Two electrons on a ring with two barriers

Two electrons (ħ = m = 1) move in the continuum on a ring of circumference 6, with −3 ≤ x ≤ 3, in the potential v(x) = 0.2χ[−1.75, −1.25] + 0.2χ[1, 2], where χ is 1 on its interval and 0 elsewhere. They have the softened Coulomb repulsion w(r) = 0.5/√(r² + 0.0625) along the chord r = (6/π)|sin(πΔx/6)|. E is the lowest singlet without flux. What does a flux Φ of half a quantum do?

Bounds, including those on w and one-electron levels, are rounded outwards (lower ones down, upper ones up). Gaps come from the printed numbers.

The lowest one-electron levels are:
Φ | orbital | free wavenumber | energy to first order in v | certified at least
0 | 1 | 0 | 0 + 0.050 | 0.047
0 | 2, 3 | ±(1/3)π | 0.548 + 0.050 ± 0.043 | 0.554, 0.640
0 | 4, 5 | ±(2/3)π | 2.193 + 0.050 ± 0.028 | 2.215, 2.272
½ | 1, 2 | ±(1/6)π | 0.137 + 0.050 ± 0.015 | 0.170, 0.198
Dropping w gives E ≥ 2 × 0.047 = 0.094, and w ≥ w(6/π) ≥ 0.259 raises that to 0.353.

A preliminary trial state gives E ≤ 0.58. Bazley's inequality w ≥ P[P(w + c)⁻¹P]⁻¹P − c holds for any projection P and shift c > 0. If P keeps the orbital products with energy under the cutoff 0.58 + c, all others stay at or above 0.58, and a finite matrix gives the bound. For the orbitals (1,1) alone, ⟨w⟩ ≈ 0.570 would become 1/2.368 − 0.02 ≈ 0.402 at c = 0.02. The cutoff 0.6 keeps one singlet and gives 0.497. The final trial state's main configurations in the first eight orbitals have these uncertified weights.
orbitals | energy | in that matrix's lowest state | in the final trial state
(1,1) | 2 × 0.047 = 0.094 | 1.0000 | 0.9390
(2,2) | 2 × 0.554 = 1.108 | left out | 0.0366
(3,3) | 2 × 0.640 = 1.280 | left out | 0.0230
(1,3) | 0.047 + 0.640 = 0.687 | left out | 0.0007
(4,4) | 2 × 2.215 = 4.430 | left out | 0.0003
(5,5) | 2 × 2.272 = 4.544 | left out | 0.0003
all others | – | under 0.0005 | 0.0001

Rayleigh–Ritz gives upper bounds, and gaps are relative to w's effect, 0.477.
c | cutoff | states | lower | upper | gap | time
0.02 | 0.6 | 1 | 0.49 | 0.67 | 38% | 30 ms
0.5 | 1.08 | 3 | 0.55 | 0.67 | 25% | 30 ms
3 | 3.58 | 12 | 0.5682 | 0.5744 | 1.3% | 30 ms
10 | 10.58 | 34 | 0.57046 | 0.57092 | 0.096% | 40 ms
30 | 30.58 | 94 | 0.570690 | 0.570733 | 0.0090% | 50 ms
At the fixed cutoff 10.58, c = 0.5 gives 0.56780, c = 5 gives 0.57011, c = 10 gives 0.57046 and c = 11 gives only the omitted states' 10.58 − 11 = −0.42. Altogether 0.570690 ≤ E ≤ 0.570733.

The same method encloses the other states.
state | bound without w | main orbitals and weight | lower | upper | minus E
lowest triplet at Φ = 0 | 0.601 | (1,2), over 99% | 0.9195094 | 0.9195168 | [0.3487764, 0.3488268]
lowest singlet at Φ = ½ | 0.340 | (1,1), 55% | 0.816157 | 0.816194 | [0.245424, 0.245504]
lowest triplet at Φ = ½ | 0.368 | (1,2), over 99% | 0.6890886 | 0.6890973 | [0.1183556, 0.1184073]
The flux raises the ground state by between 0.1183556 and 0.1184073. The ground state is a singlet at Φ = 0 and a triplet at Φ = ½.

Other repulsions give:
w | ground state at Φ = 0 | at Φ = ½ | shift
0.05/√(r² + 0.0625) | singlet [0.15047, 0.15048] | triplet [0.40117, 0.40118] | [0.25069, 0.25071]
0.125/√(r² + 0.0625) | singlet [0.22996, 0.22997] | triplet [0.44963, 0.44964] | [0.21966, 0.21968]
0.25/√(r² + 0.0625) | singlet [0.35271, 0.35275] | triplet [0.52995, 0.52997] | [0.17720, 0.17726]
0.75/√(r² + 0.0625) | singlet [0.76447, 0.76453] | triplet [0.84641, 0.84643] | [0.08188, 0.08196]